Hydrogen in a hard sphere with a cubic field and a rhombic field

In atomic units and without spin, H = ½p² − 1/r − 0.006(x⁴ + y⁴ + z⁴ − 3x²y² − 3y²z² − 3z²x²) + 0.06(x² − y²) in the continuum ball r < 4, with ψ = 0 at its wall. Enclose E, the lowest level with L_z ≡ 1 mod 2, even parity in y and odd parity in z. Levels are counted within that sector.

Bounds are rounded outwards (lower ones and floors down, upper ones up). Gaps come from the printed numbers.

Split off U = −0.006(x⁴ + y⁴ + z⁴ − 3x²y² − 3y²z² − 3z²x²) + 0.06(x² − y²), which is at least −1.536 − 0.96 = −2.496 in the ball. The rest separates, and local energies bound its first levels:
level | orbital (m) | at least | with U = −2.496
1 | 3d (1) | 0.6213 | −1.8747
2 | 5g (1) | 1.7299 | −0.7661
3 | 5g (3) | 1.7299 | −0.7661
4 | 4d (1) | 2.0684 | −0.4276
5 | 7i (1) | 3.1156 | 0.6196
6 | 7i (3) | 3.1156 | 0.6196
7 | 7i (5) | 3.1156 | 0.6196
8 | 6g (1) | 3.8435 | 1.3475
9 | 6g (3) | 3.8435 | 1.3475
10 | 5d (1) | 4.1595 | 1.6635
11 | 9l (1) | 4.7888 | 2.2928

Try f = r²(4 − r)Y(2, 1), where Y(ℓ, m) are normalized spherical harmonics with Condon–Shortley signs, taken real and going as cos mφ.
  (x⁴ + y⁴ + z⁴ − 3x²y² − 3y²z² − 3z²x²)Y(2, 1) = r⁴[−(4/21)Y(2, 1) + (5√42/231)Y(4, 3) + (5√6/231)Y(4, 1) + (5√30030/6006)Y(6, 5) − (0.033693)Y(6, 3) + (5√455/429)Y(6, 1)], and ⟨r⁴⟩ = 10752/143.
  (x² − y²)Y(2, 1) = r²[(2/7)Y(2, 1) + (√42/21)Y(4, 3) − (√6/21)Y(4, 1)], and ⟨r²⟩ = 448/55.
With ⟨½p²⟩ = 9/8 and ⟨1/r⟩ = 3/8, E ≤ 1.125 − 0.375 + 0.085930 + 0.13964 ≤ 0.9756, and the variance is 0.7447. Temple's bound E ≥ ⟨H⟩ − variance/(ρ − ⟨H⟩) needs a floor ρ under level 2 but above ⟨H⟩, and −0.7661 is too low.

To raise it, replace U by sU − 2.496(1 − s), so that every level rises with s. A floor ρ for one level then stays valid at larger s. There, each negative root of (H − ρ)v = μ(H − ρ)²v in a basis gives a floor ρ + 1/μ for one of the levels below (Lehmann). With 168 polynomials, and each s chosen beforehand from their Ritz values:
s | floor used | new floors, from level 1 | seconds, given the matrices
0.2 | 2.2928 for level 11 | −1.3418, −0.2608, −0.2403, 0.1039, 1.1040, 1.1403, 1.1485, 1.8528, 1.8682, 2.1947 | 0.01
0.3 | 2.1947 for level 10 | −1.0760, −0.0094, 0.0219, 0.3695, 1.3450, 1.4001, 1.4128, 2.1054, 2.1279 | 0.01
0.55 | 2.1054 for level 8 | −0.4134, 0.6149, 0.6753, 1.0336, 1.9438, 2.0476, 2.0730 | 0.01
0.85 | 1.9438 for level 5 | 0.3782, 1.3563, 1.4549, 1.8306 | 0.01
0.95 | 1.8306 for level 4 | 0.6412, 1.6014, 1.7135 | 0.009
With ρ = 1.6014 as the floor for level 2, the single function f gives E ≥ 0.97557 − 0.7447/0.6258 ≥ −0.3. Two orthogonal functions, each normalized, do better:
function | row of H | row of H² | coefficient
r²(4 − r)Y(2, 1) | 0.9756, 0.6014 | 1.69639, 3.83140 | 15
r²(4 − r)(r − 14/5)Y(2, 1) | 0.6014, 2.7609 | 3.83140, 15.07401 | −4
That mixture has ⟨H⟩ ≈ 191.5164/241 ≈ 0.7947, ⟨H²⟩ ≈ 163.10391/241 ≈ 0.67678 and variance 0.0452, so 0.738 ≤ E ≤ 0.795.

Lehmann's lower bound is Temple's for the best mixture. Here it and Ritz's upper bound use polynomials in r, x, y and z that vanish at the wall, and Δ ≈ 0.951 is the distance to level 2.
degree | functions | Lehmann from 1.6014 | Ritz | gap/Δ | seconds, given the matrices
3 | 1 | −0.3 | 1.0 | 1.4 | 0.004
4 | 2 | 0.742 | 0.792 | 0.053 | 0.005
5 | 5 | 0.758 | 0.783 | 0.026 | 0.006
6 | 8 | 0.761 | 0.779 | 0.019 | 0.003
7 | 14 | 0.7649 | 0.7745 | 0.010 | 0.003
9 | 30 | 0.77215 | 0.77265 | 5.3e-4 | 0.004
11 | 55 | 0.772507 | 0.772590 | 8.7e-5 | 0.005
13 | 91 | 0.7725815 | 0.7725837 | 2.3e-6 | 0.007
16 | 168 | 0.772583532 | 0.772583552 | 2.1e-8 | 0.02
The first floor, −0.7661, is below E itself.

The best function has ⟨x⁴ + y⁴ + z⁴ − 3x²y² − 3y²z² − 3z²x²⟩ ≈ −7.99 (f has −14.3) and ⟨x² − y²⟩ ≈ 1.36 (f has 2.33), and its largest weights are 0.9874 on Y(2, 1), 0.0061 on Y(4, 3), 0.0040 on Y(4, 1), 0.0017 on Y(6, 1) and 7.4e-4 on Y(6, 5) (uncertified).

Scaling the applied fields:
factor | steps in s | level 2's floor before | after | lower | upper
0.1 | 1 | 1.4803 | 1.7334 | 0.638419 | 0.638420
0.3 | 1 | 0.9811 | 1.7378 | 0.671258 | 0.671260
0.7 | 3 | −0.0173 | 1.7355 | 0.731769 | 0.731770
1 | 5 | −0.7661 | 1.6014 | 0.772583 | 0.772584
At factor 1.3 no bound was found.